Closing an energy window from both sides: 10 electrons in 8 orbitals of the molecule [NH2][Ca][NH2] with its N1–Ca and Ca–N3 bonds stretched to 2.70 Å

The molecule CaH₄N₂ (SMILES [NH2][Ca][NH2], with its heavy atoms numbered from the left), with its N1–Ca and Ca–N3 bonds stretched from 2.12 to 2.70 Å. Bond lengths in Å: N3–H6 1.02. We keep 10 electrons in 8 localized RHF/def2-SVP orbitals, and freeze the other 28. Filled in the mean field: 1 = σ(N3–H6), 2 = σ(N1–Ca), 3 = σ(Ca–N3), 4 = sp(N1), 5 = sp(N3). Empty: 6 = sp(Ca), 7 = sp′(Ca), 8 = σ*(N3–H6).

H = Σ h_pq E_pq + ½ Σ (pq|rs)(E_pq E_rs − δ_qr E_ps), where E_pq = a_p†a_q + b_p†b_q, and a and b annihilate up and down electrons. Our bounds are for this finite model, defined by these rounded integrals, with h_pq = h_qp, (pq|rs) = (qp|rs) = (rs|pq) and all others zero. Repulsion integrals under 10 were replaced by their mean field. All energies are in millihartree.
h11 = −3747, h22 = −2775, h33 = −3445, h44 = −2704, h55 = −3452, h66 = −1620, h77 = −2059, h88 = −2771, h13 = −183, h14 = 1, h15 = −172, h17 = −45, h18 = −503, h23 = −9, h24 = −176, h25 = 1, h26 = 189, h27 = 152, h34 = 1, h35 = −147, h36 = 300, h37 = 308, h38 = 6, h45 = 2, h46 = −22, h47 = 27, h56 = −62, h57 = 27, h58 = −10, h67 = −239, h68 = 12, h78 = 15
(11|11) = 745, (11|22) = 117, (11|33) = 467, (11|44) = 107, (11|55) = 498, (11|66) = 151, (11|77) = 201, (11|88) = 674, (22|22) = 609, (22|33) = 148, (22|44) = 500, (22|55) = 131, (22|66) = 181, (22|77) = 260, (22|88) = 116, (33|33) = 609, (33|44) = 131, (33|55) = 500, (33|66) = 181, (33|77) = 260, (33|88) = 460, (44|44) = 665, (44|55) = 118, (44|66) = 156, (44|77) = 229, (44|88) = 106, (55|55) = 665, (55|66) = 156, (55|77) = 229, (55|88) = 494, (66|66) = 254, (66|77) = 181, (66|88) = 149, (77|77) = 262, (77|88) = 201, (88|88) = 670
(13|13) = 29, (15|15) = 34, (18|18) = 168, (24|24) = 43, (26|26) = 16, (27|27) = 31, (35|35) = 43, (36|36) = 16, (37|37) = 31, (38|38) = 26, (58|58) = 30, (67|67) = 14
(11|13) = 21, (11|15) = 23, (11|17) = 18, (11|18) = 43, (11|27) = 10, (11|35) = −14, (11|36) = −55, (11|37) = −68, (11|38) = 26, (11|56) = 20, (11|58) = 32, (11|67) = 24, (22|18) = 10, (22|24) = 30, (22|26) = −69, (22|27) = −79, (22|37) = 15, (22|47) = −14, (22|67) = 30, (33|13) = 33, (33|18) = 114, (33|27) = 15, (33|35) = 30, (33|36) = −69, (33|37) = −79, (33|57) = −14, (33|58) = −20, (33|67) = 30, (44|24) = 40, (44|26) = −60, (44|27) = −73, (44|37) = 12, (44|46) = 22, (44|67) = 27, (55|15) = 37, (55|17) = 14, (55|18) = 128, (55|27) = 12, (55|35) = 40, (55|36) = −60, (55|37) = −73, (55|38) = −22, (55|56) = 22, (55|67) = 27, (55|78) = 18, (66|18) = 12, (66|26) = 11, (66|36) = 11, (66|67) = −18, (77|18) = 32, (77|26) = −11, (77|36) = −11, (77|58) = −10, (77|67) = 12, (88|13) = 12, (88|15) = 15, (88|17) = 17, (88|18) = 25, (88|27) = 10, (88|36) = −55, (88|37) = −70, (88|38) = 17, (88|56) = 18, (88|58) = 23, (88|67) = 24
(13|18) = 13, (13|38) = 20, (15|18) = 15, (15|58) = 24, (18|36) = −23, (18|37) = −29, (18|38) = −11, (18|78) = 10, (26|27) = 18, (36|37) = 18

We want a narrow window on the energy E of the lowest singlet. Is the lower bound or the trial state more at fault? The variational 2-RDM (two-electron reduced density matrix) lower bound, or bootstrap, is a semidefinite program. Its unknowns are the one- and two-body moments (expectation values), and it minimizes ⟨H⟩ under conditions that the true state meets. The moments that it finds, the minimizer, need not be those of any state. They can be taken real, and averaged over spin rotations. We start with the sum rules ⟨N⟩ = 10, ⟨E_pq N⟩ = 10⟨E_pq⟩ and ⟨S²⟩ = 0, and with ⟨O†O⟩ ≥ 0 for every O that removes two electrons (the P condition), adds two (Q) or moves one (G). At each step we try further conditions, going on to larger ones, up to a limit, if none gains much. We shortlist them by their results, and from that list keep the cheapest that gains at least nine tenths as much as the best. We then try some larger trial states, and take the smallest that would gain more than that condition did. As if full CI were out of reach, we allow at most 999 coefficients.

For orbital 1, say, α1 = a1†a1, β1 = b1†b1, α1′ = 1 − α1, n1 = E11, m1 = 2 − n1, S1 is its spin, and z1, s1 and d1 project on zero, single and double occupation. A configuration lists the number of electrons in each orbital. The upper bound comes from a cheap configuration-interaction (CI) trial state, here CI in the configurations 22222000, 02222002, 12122011, 12122101, 22022020, 20222020, 22022110, 20222110 and 22220002, at −18404.426. Its main configurations, with their weights rounded down, are 22222000 98.7%, 02222002 0.76%, 12122011 0.10%, 12122101 0.09%, 20222020 0.06%, 20222110 0.06%. We start from the minimizer's likeliest configuration, and add others, now and later, in order of their gains in perturbation theory. Numbers are computed in floating point unless they are called proved. Proved bounds are rounded outwards. Unproved energies and gains can be off by 1 in their last digit, as we round them so that they add up. Working uses the printed numbers, an expectation value given without working uses the unrounded moments, and a 0 may be a small number rounded.

Step 1. P, Q and G give −18408.909, which leaves a gap of 4.483. We show a few of the moments, rounded, in units of 10⁻⁴. We mostly pick ones that differ a lot from the trial state's, or that a test below depends on.
moment | meaning | trial state | minimizer
d8 | σ*(N3–H6) doubly occupied | 80 | 102
m3 | holes in σ(Ca–N3) | 42 | 175
n6 | electrons in sp(Ca) | 20 | 240
m1n8 | holes in σ(N3–H6) times electrons in σ*(N3–H6) | 327 | 378
m3n8 | holes in σ(Ca–N3) times electrons in σ*(N3–H6) | 20 | 111
S1·S8 | spin correlation of σ(N3–H6) and σ*(N3–H6) | −15 | −17
E53 | an electron from σ(Ca–N3) to sp(N3) | 0 | 68
Against the trial state, the minimizer changes the terms of H that move no electrons by +11.81. Among the others, it saves most on moving an electron from σ(Ca–N3) to sp(N3) (−1.57), then a pair from σ(Ca–N3) to σ*(N3–H6) (−1.49), then an electron from σ(N3–H6) to σ(Ca–N3) (−1.22).
With K = n6 + n7 + n8 electrons excited, ⟨K(K − 1)⟩/⟨K⟩ would be 1 for double excitations alone. It is 1.00 in the trial state and 1.65 in the minimizer, whose excitations come in larger bunches.

Erdahl's T1 condition is ⟨O†O + OO†⟩ ≥ 0 for any sum O of products of three annihilators. The three-body terms cancel. T2 is like T1, but for products of a creator followed by two annihilators. The negative eigenvalues of the whole T1 matrix, over spin orbitals, add up to −554 in those units, with most weight on products of the orbitals 138 (17%), 267 (10%), 158 (6%) and 266 (5%). Those of T2 add up to −3027, led by 6†18 (3%), 7†18 (3%), 8†18 (3%) and 3†26 (2%).

To find the numbered tests, we scan thousands of simple inequalities at the minimizer, and pick a few that it breaks, favouring short ones with a large estimated gain.

(1) The spin of σ(N3–H6) can couple to σ*(N3–H6) only while that holds one electron, and S1·S8 is −¾ in a singlet and ¼ in a triplet. So S1·S8 ≥ −¾ s8.
⟨¾ s8 + S1·S8⟩ = ¾(18) + (−17) = −3.5, which is impossible. The trial state gives 0.

(2) X = α1′ + α3′ + α5′ − α8 takes integer values, so X(X − 1) ≥ 0.
⟨½X(X − 1)⟩ = ⟨α8 + α1′α3′ + α1′α5′ − α1′α8 + α3′α5′ − α3′α8 − α5′α8⟩ = 111 + 8 + 7 − 100 + 3 − 27 − 15 = −13, which is impossible. The trial state gives 0.

T2′ extends T2 by letting each of its two squares add its own single annihilators, on any of the same orbitals, to O. Braces limit O to some orbitals. Three sets in braces give the orbitals for each of O's three factors. We can ask that a few orbitals have a positive reduced density matrix, with only the electron numbers and spins that the other orbitals can complete. Its higher moments are new unknowns, shared with any other condition on those orbitals.
A condition's cost is its number of Lagrange multipliers: one for an equation or inequality, and r(r + 1)/2 for each spin block with r rows, which makes 6304 for P, Q and G. Its least eigenvalue is that of its matrix at the current minimizer, in the moments' units, with a row for each distinct product of operators. Its gain is the rise in the bound when we add it and solve again. A density matrix has a row for each allowed state. Higher moments are chosen to make the least eigenvalue as large as possible, even where kept conditions share them.
To search for good orbitals for a type of condition, we estimate the gains of many choices, solve with up to three of the most promising, and list the best. Other candidates may just take the orbitals of a numbered test. In all we solve with 11 conditions, and list 8.
condition | cost | least eigenvalue | gain
(2) alone | 1 | – | 0.335
(1) alone | 1 | – | 0.045
(1) for every choice of orbitals | 56 | – | 0.045
density matrices of {1,3,8}, {1,5,8}, {1,6,8} and {2,6,7} | 420 | −1.8 | 0.698
T2′ on {1,5,8} | 606 | −5.2 | 0.146
T1 on {1,5}{1,7,8}{1,3,5,6,8} | 846 | −19 | 0.638
density matrix of {1,3,5,8} | 902 | −0.52 | 1.231
T2′ on {1,5,6,7,8}†{8}{1,3,5} | 1023 | −15 | 0.339
We keep the density matrix of {1,3,5,8}, and the gap falls to 3.252.

We can also lower the upper bound. The trial state has 11 coefficients, one for each spin-adapted configuration, and we try some with more.
trial state | coefficients | fall in energy
the same CI with 12122002 and 20222200 added | 13 | 0.803
CI with a fixed number of electrons in each group of orbitals (2 in {1,8}, 2 in {2,7}, 2 in {3,6}, 2 in {4}, 2 in {5}) | 37 | −3.785
CI with at most two singly occupied orbitals | 476 | −0.681
CISDTQ (up to four electrons moved from 22222000) | 901 | 2.559
We move to CISDTQ (up to four electrons moved from 22222000), at −18406.985, and the gap falls to 0.693.

Step 2. The unit is now 10⁻⁵.
moment | meaning | trial state | minimizer
n6 | electrons in sp(Ca) | 926 | 1495
m2m3 | holes in σ(N1–Ca) times holes in σ(Ca–N3) | 3 | 396
S5·S6 | spin correlation of sp(N3) and sp(Ca) | −61 | −191
E32² | a pair from σ(N1–Ca) to σ(Ca–N3) | 470 | 524
E72² | a pair from σ(N1–Ca) to sp′(Ca) | −5585 | −6784
⟨K(K − 1)⟩/⟨K⟩ is 1.39, against 0.92 in the trial state.

The negative eigenvalues of T1 add up to −2988, led by 237 (6%), 168 (5%), 267 (5%) and 227 (5%). Those of T2 add up to −17549, led by 7†27 (2%), 6†27 (2%), 3†26 (2%) and 6†37 (2%).

(3) An orbital that is empty or doubly occupied acts as a spin ½ (Anderson's pseudospin), which adding a pair flips. W = ¼[(n2 − 1)(n3 − 1) + (E23² + E32²)] is a product of the pseudospins of σ(N1–Ca) and σ(Ca–N3). It is ¼ or −¾ if neither is singly occupied, and otherwise 0. So W ≤ ¼(1 − s3).
⟨¼(1 − s3) − W⟩ = ⟨¼ m2 + ½ z3 − ¼ m2m3 − ½ E32²⟩ = ¼(731) + ½(317) − ¼(396) − ½(524) = −19.75, which is impossible. The trial state gives 35. Mixing in 19.75/54.75 ≈ 36% of the trial state would repair it, so alone it can close at most that much of the gap.

(4) This tests the amplitude for moving a pair from σ(N1–Ca) to σ(Ca–N3) with the T2 operators u = b2†a3a6, v = b3†a2a6 and w = b2†a3a7, writing (u,v) for ⟨u†v + vu†⟩.
(u,u) = ⟨β2′α3α6 + β2α3′α6′⟩ = ⟨α3′ − β2′α3′ + β2′α6 − α3′α6⟩ = 637 − 104 + 207 − 418 = 322
(v,v) = ⟨α2β3′α6 + α2′β3α6′⟩ = ⟨α2′ − α2′β3′ − α2′α6 + β3′α6⟩ = 366 − 104 − 269 + 215 = 208
(w,w) = ⟨β2′α3α7 + β2α3′α7′⟩ = ⟨α3′ − β2′α3′ + β2′α7 − α3′α7⟩ = 637 − 104 + 226 − 287 = 472
(u,v) = ⟨−a3†b3†b2a2⟩ = −262
(u,w) = ⟨a7†a6β2′ − a7†a6α3′⟩ = 85 − 238 = −153
(v,w) = 0
For O = 3u + 3v + w, (O,O) = 9(322) + 9(208) + 472 + 18(−262) + 6(−153) + 6(0) = −392, which is impossible. The trial state gives 1061. So alone it can close at most 392/1453 ≈ 27% of the gap.

Doublet or quartet limits O to that spin.
We solve with 10 conditions, and list 8.
condition | cost | least eigenvalue | gain
(3) alone | 1 | – | 0.009
(4) alone | 1 | – | 0.007
(3) for every choice of orbitals | 56 | – | 0.009
quartet T2 on {2,3,6,7} | 300 | −83 | 0.101
density matrices of {2,3,5}, {2,3,6}, {2,3,7} and {2,6,7} | 420 | −13 | 0.193
density matrices of {1,3,8}, {1,5,8}, {1,6,8} and {2,6,7} | 420 | −13 | 0.156
T2′ on {2,6,7} | 606 | −115 | 0.093
density matrix of {2,3,6,7} | 902 | −5.4 | 0.287
We keep the density matrix of {2,3,6,7}, and the gap falls to 0.406.

We have no larger trial state left to try within the limit on coefficients, so this one stays from now on.

Step 3. The unit is now 10⁻⁴.
moment | meaning | trial state | minimizer
n6 | electrons in sp(Ca) | 93 | 123
m2n8 | holes in σ(N1–Ca) times electrons in σ*(N3–H6) | 1 | 31
n7n8 | electrons in sp′(Ca) times electrons in σ*(N3–H6) | 13 | 41
E42 | an electron from σ(N1–Ca) to sp(N1) | 12 | 20
E53 | an electron from σ(Ca–N3) to sp(N3) | 24 | 35
Against the trial state, the minimizer changes the terms of H that move no electrons by +1.81. Among the others, it saves most on moving an electron from σ(Ca–N3) to sp(N3) (−0.25), then an electron from σ(N1–Ca) to sp(N1) (−0.19), then a pair from σ(N3–H6) to σ*(N3–H6) (−0.18).
⟨K(K − 1)⟩/⟨K⟩ is 1.17, against 0.92 in the trial state.

The negative eigenvalues of T1 add up to −103, led by 367 (9%), 467 (6%), 267 (6%) and 138 (5%). Those of T2 add up to −808, led by 7†18 (2%), 8†18 (2%), 3†13 (2%) and 6†18 (2%).

We solve with 21 conditions, and list 9. From a long list like this one we also drop some at random, but never the best of all.
condition | cost | least eigenvalue | gain
density matrices of {2,3,5}, {2,3,6}, {2,3,7} and {2,6,7} | 420 | −0.02 | 0.001
T2′ on {1,3,6,7,8}†{1}{3,8} | 520 | −0.86 | 0.004
density matrix of {1,3,7,8} | 902 | −0.11 | 0.076
T1 on {4,7}{2,6,7}{2,3,4,5,8} | 1366 | −1.9 | 0.012
T2′ on {1,3,7,8} | 2928 | −2.2 | 0.007
T2 on {1,3,7,8}†{1,3,8}{3,6,7,8} | 3906 | −5.1 | 0.033
quartet T2 on {1,3,5,6,7,8}†{1,3,5,6,7,8}{2,3,5,6,7,8} | 8001 | −6.9 | 0.148
T1 on {3,6,7}{1,2,3,4,5,7,8}{1,2,4,5,6,7,8} | 9337 | −6.8 | 0.068
T2 on {1,3,5,6,7,8}†{3,5,8}{1,3,5,7,8} | 9486 | −4.4 | 0.068
The last addition has cut the gain of the density matrices of {2,3,5}, {2,3,6}, {2,3,7} and {2,6,7} from 0.193 to 0.001. We keep quartet T2 on {1,3,5,6,7,8}†{1,3,5,6,7,8}{2,3,5,6,7,8}, and the gap falls to 0.258.

We stop here, as the gap is under 0.3.

These three additions cost 9805. Leaving out each addition in turn would lose 0.423, 0.196 and 0.148. For comparison, with the last trial state, P, Q and G would leave 0.549 with all of T1 at a cost of 15792, or 0.025 with all of T2′ at a cost of 164856.

For the conditions that we kept, the Lagrange multipliers write H as a constant plus terms with nonnegative expectation values (a sum-of-squares certificate, too long to print). Rounding them and the trial state, checking in exact arithmetic and rounding the result outwards proves −18407.243 ≤ E ≤ −18406.985.
Evaluating the certificate in the trial state shows where the remaining gap is, rounded so as to add up: 0.004 in P, 0.028 in Q, 0.131 in G, 0.010 in the density matrix of {1,3,5,8}, 0.032 in the density matrix of {2,3,6,7} and 0.053 in quartet T2 on {1,3,5,6,7,8}†{1,3,5,6,7,8}{2,3,5,6,7,8}. Full CI, which is affordable here, gives −18406.986, so 0.001 of the gap is the trial state's own error.